Relaxation rate of a kinetically constrained three-state chain

In equilibrium the sites of an infinite chain independently hold 0, 1 or 2, with probabilities 1/4, 1/2 and 1/4. Site i is redrawn at rate 1 in the surroundings 0·1, 2·0, 2·1, 2·2 and at rate 2 in the surroundings 1·1, 1·2 (the dot is site i), and is frozen otherwise. Bound the generator's gap Δ.

All bounds are rounded outwards (lower ones down, upper ones up). The percentage width comes from the printed bounds.

Minus the generator is H = Σhᵢ, where hᵢ = g(1 − average over site i), and the rate g depends on the context, which is written with a dot for that site. A site with 1 on its right is always mobile, so that string can spread to free any site, and only constants are invariant.

On 2 free sites (in parentheses) between fixed ones, the slowest blocks of H are
1(01,02,11,12,20,21,22)0: [[6,0,−4,0,0,−2,0], [0,6,0,−4,0,0,−2], [−2,0,4,0,0,−2,0], [0,−2,0,4,0,0,−2], [0,0,0,0,3,−2,−1], [−2,0,−4,0,−1,8,−1], [0,−2,0,−4,−1,−2,9]]/4, characteristic polynomial x(x − 2)²(2x² − 6x + 1)(8x² − 24x + 13), eigenvalues 0, (3 − √7)/2, (6 − √10)/4, 2 (×2), (6 + √10)/4, …
2(00,01,02,10,11,12,20,21,22)0: [[3,0,0,−2,0,0,−1,0,0], [0,3,0,0,−2,0,0,−1,0], [0,0,3,0,0,−2,0,0,−1], [−1,0,0,2,0,0,−1,0,0], [0,−1,0,0,2,0,0,−1,0], [0,0,−1,0,0,2,0,0,−1], [−1,0,0,−2,0,0,6,−2,−1], [0,−1,0,0,−2,0,−1,5,−1], [0,0,−1,0,0,−2,−1,−2,6]]/4, characteristic polynomial x(x − 1)⁴(4x² − 8x + 1)², eigenvalues 0, (2 − √3)/2 (×2), 1 (×4), (2 + √3)/2 (×2)

Upper bounds. A test function Σₓe^(ikx)uₓ gives Δ ≤ f/S, its Dirichlet form over its variance, per site. Below, [w] is 1 where the string w occurs and 0 elsewhere. For u = [000] at k = 0, f sums probability × rate × |change|² over one direction of each move that contributes: 00(1→0)1 1/64 × 1/4 × 1; 00(2→0)1 1/128 × 1/4 × 1; 2(1→0)00 1/128 × 1/4 × 1; 2(2→0)00 1/256 × 1/4 × 1. S is the Fourier sum of the covariances at all distances. The best few distinct bounds from each length of string, with k the best multiple of π/2 or π/3 for each u:
u | mean | covariance at distance 0, 1, … | k | S | f | Δ ≤
[0] | 1/4 | 3/16 | 0 | 3/16 | 27/128 | 9/8
[00] | 1/16 | 15/256, 3/256 | 0 | 21/256 | 9/256 | 3/7
[20] | 1/16 | 15/256, −1/256 | 0 | 13/256 | 13/256 | 1
[000] | 1/64 | 63/4096, 15/4096, 3/4096 | 0 | 99/4096 | 9/1024 | 4/11
[100] | 1/32 | 31/1024, −1/1024, −1/1024 | π/2 | 33/1024 | 1/64 | 16/33
Optimizing u on 1, 2, 3, 4, 5 sites (2, 6, 18, 54, 162 parameters, 0.1 s) gives Δ ≤ 9/8, 0.391, 0.209, 0.149, 0.125 at k = 0.

Lower bounds. Let εₘ be the least nonzero level of m consecutive terms with the worst fixed boundary. Terms more than 1 apart commute, so their products are ≥ 0, and ‖h‖ ≤ 2. Squaring the block and adding its translates, as Knabe did, then gives Δ ≥ (mεₘ − 2)/(m − 1), which no length below makes positive. More flexibly, a semidefinite program makes Σᵢⱼhᵢhⱼ/(m − |i − j|) − γΣhᵢ/m + Y⊗1 − 1⊗Y ≥ 0 on the block, where Y acts on the excited states of m − 1 terms, within each class of strings that they connect. Over all translates Y cancels and only distant products are missing, so H² ≥ γH and Δ ≥ γ.
m | largest matrix | εₘ ≥ | that boundary | unknowns in Y | γ | seconds
2 | 9 | 0.1339 | 2…0 | 18 | fails (≈ −0.48) | 0.03
3 | 27 | 0.0347 | 0…0 | 260 | fails (≈ −0.039) | 0.1
4 | 81 | 0.0285 | 0…0 | 2859 | 0.0134 | 8
5 | 243 | 0.0241 | 2…0 | – | not run | 0.3

What mattered at m = 4. Each version of that inequality is limited by a worst block state (uncertified), whose products at distance 0, 1, … add up to about the best γ, in units of its energy. With Y = 0 it has 11, 45, 41, 3% of its energy on successive terms, whereas Y forces equal shares.
version | % of its energy in the leading contexts | products by distance | γ
Y = 0 | 2·0: 81, 0·1: 11, 2·1: 5, 2·2: 3, the rest: <1 | 1.005, −1.323, 0.040, 0.002 | none
no products beyond distance 1 | 2·0: 74, 1·2: 13, 2·2: 9, 1·1: 2, the rest: 2 | 1.156, −1.389 | none
full | 2·0: 83, 1·2: 8, 2·2: 5, 1·1: 2, the rest: 2 | 1.1031, −1.2594, 0.1586, 0.0113 | 0.0134

So 0.0134 ≤ Δ ≤ 0.125, a width of 89% of the upper bound.